Stability against breakup of charges (−1, −1, +1, +2) of masses (5, 3, 2, 1)

Four point charges move in continuous three-dimensional space, with H = Σ pᵢ²/2mᵢ + Σᵢ<ⱼ qᵢqⱼ/rᵢⱼ and ħ = 1. Particles 1 to 4 have charges −1, −1, +1, +2 and masses 5, 3, 2, 1. E is the bottom of the spectrum, at zero total momentum. Labels such as 13 name groups of particles. Is there a bound state, and by how much?

All bounds are rounded outwards (lower ones down, upper ones up), with T and the required −V rounded up. Percentages come from the printed numbers and, except the first trial function's, are rounded down.

By the HVZ theorem the continuum starts at the lowest breakup into two fragments. A trial energy proves binding only against lower bounds on those. A fragment with no attraction counts as 0, and a pair with attraction −g/r and ν = 1/mᵢ + 1/mⱼ has −g²/(2ν). Triples are bounded below by a verified local energy (Barta) or by their pairs. Upper bounds come from Gaussians or from their own breakups. Rounded outwards:
13: g = 1, ν = 0.7, energy [−0.71429, −0.71428]
14: g = 2, ν = 1.2, energy [−1.66667, −1.66666]
23: g = 1, ν = 5/6, energy −0.6
24: g = 2, ν = 4/3, energy −1.5
123: [−0.72204, −0.71697], at least 0.37% below its pair 13
124: [−2.48376, −2.47880], at least 48% below its pair 14
134: [−1.67214, −1.66666], not shown to be below its pair 14
234: [−1.50286, −1.50000], not shown to be below its pair 24

The breakups are:
fragments | their charges | energy
124 + 3 | 0, +1 | [−2.48376, −2.47880]
14 + 23 | +1, 0 | [−2.26667, −2.26666]
13 + 24 | 0, +1 | [−2.21429, −2.21428]
134 + 2 | +2, −1 | [−1.67214, −1.66666]
234 + 1 | +2, −1 | [−1.50286, −1.50000]
123 + 4 | −1, +2 | [−0.72204, −0.71697]
12 + 34 | −2, +3 | 0
The lowest is 124 + 3.

A first trial function is exp(−Σ aᵢⱼrᵢⱼ²), with a₁₃ = 0.0039, a₁₄ = 0.78, a₂₃ = 0.41, a₂₄ = 0.0043 and the rest zero. Its kinetic energy is (3/2)Σaν ≈ (3/2)(0.0039 × 0.7 + 0.78 × 1.2 + 0.41 × 5/6 + 0.0043 × 4/3) ≈ 1.929. Each ⟨1/r⟩ is √(8/(πΩ)), where Ω is the pair's resistance in a network of conductances aᵢⱼ: Ω₁₂ = 122.9, Ω₁₃ = 123.0, Ω₁₄ = 1.279, Ω₂₃ = 2.427, Ω₂₄ = 122.8, Ω₃₄ = 122.9. The potential energy is 0.1439 − 0.1439 − 2 × 1.411 − 1.024 − 2 × 0.1440 + 2 × 0.1439 ≈ −3.846. The total, about −1.917, is 23% short of −2.48376.

Sums of such Gaussians, with every aᵢⱼ locally optimized as a random search adds terms, under a growing cap on their widths, give in ball arithmetic the upper bounds U. Margins are relative, and rounded down.
Gaussians | U | margin below −2.48376 | below −2.47880 (no proof) | seconds
1 | −2.000 | −19.5% | −19.4% | 0.09
3 | −2.366 | −4.75% | −4.56% | 0.3
8 | −2.463 | −0.836% | −0.638% | 0.7
20 | −2.47754 | −0.251% | −0.0509% | 1.5
60 | −2.50106 | 0.696% | 0.898% | 3.2
200 | −2.50318 | 0.781% | 0.983% | 12

U first passes −2.48376 with 60 Gaussians. The system is bound, by at least 0.0194. A separate splitting of H into triples gives E ≥ −2.7981, so the binding energy is at most 0.320.

In the last trial state (⟨1/r⟩ is rounded so as to raise the energy, and ⟨r⟩ is uncertified):
pairs | qᵢqⱼ | ⟨1/r⟩ | ⟨r⟩ | ⟨r⟩ of the pair alone
12 | +1 | 0.95979 | 1.33 | –
13 | −1 | 0.64163 | 2.67 | 1.05
14 | −2 | 1.5156 | 1.01 | 0.900
23 | −1 | 0.64073 | 2.66 | 1.25
24 | −2 | 1.3155 | 1.16 | 1.00
34 | +2 | 0.48934 | 2.89 | –
Its potential energy is thus V ≤ −5.0060, and its kinetic energy is found to be T ≤ 1.4570/m₁ + 1.1199/m₂ + 0.31364/m₃ + 1.6817/m₄. For other masses the same state, best dilated, gives E ≤ −V²/(4T). That proves binding if it's below each breakup whose fragments don't have opposite charges, since a 1/r tail binds any that do. For a fragment of three or more, lighter particles keep the lower bound, and ones f times as heavy at worst multiply it by f. For example:
change | T | E ≤ | those breakups ≥ | verdict
m₁ × 0.8 | 2.5761 | −2.4319 | −2.4838 (124 + 3) | undecided
m₁ × 1.25 | 2.4450 | −2.5623 | −3.1047 (124 + 3) | undecided
m₂ × 0.8 | 2.5966 | −2.4127 | −2.4838 (124 + 3) | undecided
m₂ × 1.25 | 2.4286 | −2.5796 | −3.1047 (124 + 3) | undecided
m₃ × 0.8 | 2.5425 | −2.4641 | −2.4838 (124 + 3) | undecided
m₃ × 1.25 | 2.4719 | −2.5344 | −2.4838 (124 + 3) | bound
m₄ × 0.8 | 2.9237 | −2.1428 | −2.4838 (124 + 3) | undecided
m₄ × 1.25 | 2.1669 | −2.8912 | −3.1047 (124 + 3) | undecided
At the original masses it's enough that −V ≥ 4.9871 > √(4 × 2.5033 × 2.48376). The repulsions add up to at most 1.939 and can only raise thresholds, so they could all be 0.97% stronger.

Suppose that only one level of the trial state's symmetry lay below ρ = −2.48376, which isn't proved. With the state's variance of 0.280 and ρ − U ≥ 0.0194, Temple's inequality would give E ≥ −2.503189 − 0.280/0.0194 ≥ −17.0, no better than −2.7981. A further calculation, which weights the residual by the inverse kinetic energy (Lehmann and Goerisch), would give −2.5306. Without the hypothesis, this shows only that some level lies between that value and ρ.